Rydberg blockade on a gyroelongated triangular cupola, at detuning Δ = −1

Among 15 atoms, the blockaded pairs are the path 1–2–…–12, 1–6, 1–7, 1–8, 1–13, 2–8, 2–9, 2–13, 3–9, 3–10, 3–14, 4–10, 4–11, 4–14, 5–11, 5–12, 5–15, 6–12, 6–15, 7–12, 13–14, 13–15, 14–15. No such pair may be doubly excited. In units of half the Rabi frequency, H = −Σ σˣᵢ − Δk on the allowed configurations, where k counts excited atoms and Δ = −1. Bound the lowest energy E₀.

Bounds, including those on Hψ/ψ, ⟨k⟩ and the cliques' levels, are rounded outwards (lower ones down, upper ones up). Widths come from the printed bounds.

Keeping the blockade only inside the cliques {1,2,8}, {3,9,10}, {4,5,11}, {6,7,12}, {13,14,15} enlarges the space, which can only lower the energy. Each clique is then a superatom whose drive grows as √size, with lowest level −(−1 + √(1 + 4×3))/2 > −1.303, so E₀ ≥ −5×1.303 = −6.515.

Off-diagonal elements are ≤ 0, so E₀ ≥ min Hψ/ψ for any ψ > 0 (Barta). The N(k) configurations with k excitations leave at most F(k) atoms free to be excited. Take ψ = 0.44ᵏ. Then Hψ/ψ (last column) is lowest for an excited set that leaves the most free:
k | N | such a set | its free atoms | F | −k/0.44 + k − 0.44F ≥
0 | 1 | {} | {1…15} | 15 | −6.6
1 | 15 | {7} | {2,3,4,5,9,10,11,13,14,15} | 10 | −5.68
2 | 72 | {8,13} | {3,4,5,6,10,11,12} | 7 | −5.63
3 | 124 | {1,12,15} | {3,4,9,10} | 4 | −5.58
4 | 63 | {1,4,9,12} | {15} | 1 | −5.54
5 | 3 | {1,4,9,12,15} | {} | 0 | −6.37
So this ψ gives E₀ ≥ −6.60. From above, ψ = 0.35ᵏ weights the rows by N×0.1225ᵏ, mostly k = 0 (24.0%), k = 1 (44.2%), k = 2 (26.0%) and k = 3 (5.5%). The unrounded weights give ⟨k⟩ ≥ 1.1392, so E₀ ≤ −(−1 + 2/0.35)⟨k⟩ ≤ −5.37.

Now let ψ be any function of k. Barta gives E₀ ≥ −5.78 if every ratio r(k) = ψ(k+1)/ψ(k) has F(k)r(k) ≤ 5.78 + k − k/r(k−1). Rounding each down:
  r(0) = 5.78/15 → 0.385
  r(1) = (5.78 + 1 − 1/0.385)/10 → 0.418
  r(2) = (5.78 + 2 − 2/0.418)/7 → 0.427
  r(3) = (5.78 + 3 − 3/0.427)/4 → 0.438
  r(4) = (5.78 + 4 − 4/0.438)/1 → 0.647
and finally 5.78 + 5 − 5/0.647 ≈ 3.1 ≥ 0. This is a tridiagonal eigenproblem with squared off-diagonals (k+1)F(k) = 15, 20, 21, 16, 5. Rayleigh's upper bound replaces F(k) by its mean (k+1)N(k+1)/N(k), giving 15, 2²×72/15 ≈ 19.2, 3²×124/72 ≈ 15.5, 4²×63/124 ≈ 8.13, 5²×3/63 ≈ 1.19.

Barta's and Rayleigh's bounds, each optimized separately, with parameters counted after symmetry and widths relative to the 5.4043 that driving provably gains:
  ψ(k), from the two tridiagonal eigenvalues (5 parameters): [−5.7714, −5.3888], 7.1%
  a factor per excited atom (4 parameters): [−6.5139, −5.3930], 21%
  × a function of k (8 parameters): [−5.6196, −5.3976], 4.1%
  × a factor per free atom (12 parameters): [−5.4402, −5.4042], 0.67%
  × second-neighbour pair factors (18 parameters): [−5.4198, −5.4043], 0.29%
  eigenvector (all 278 configurations): [−5.4044, −5.4043]

Elsewhere ψ(k) gives [−3.04, −2.97] at Δ = −4, [−7.58, −6.85] at Δ = 0, [−13.24, −11.65] at Δ = 2 and [−100.26, −100.05] at Δ = 20. For large Δ the ends approach −5Δ − 5/Δ and −5Δ − 1.19/Δ.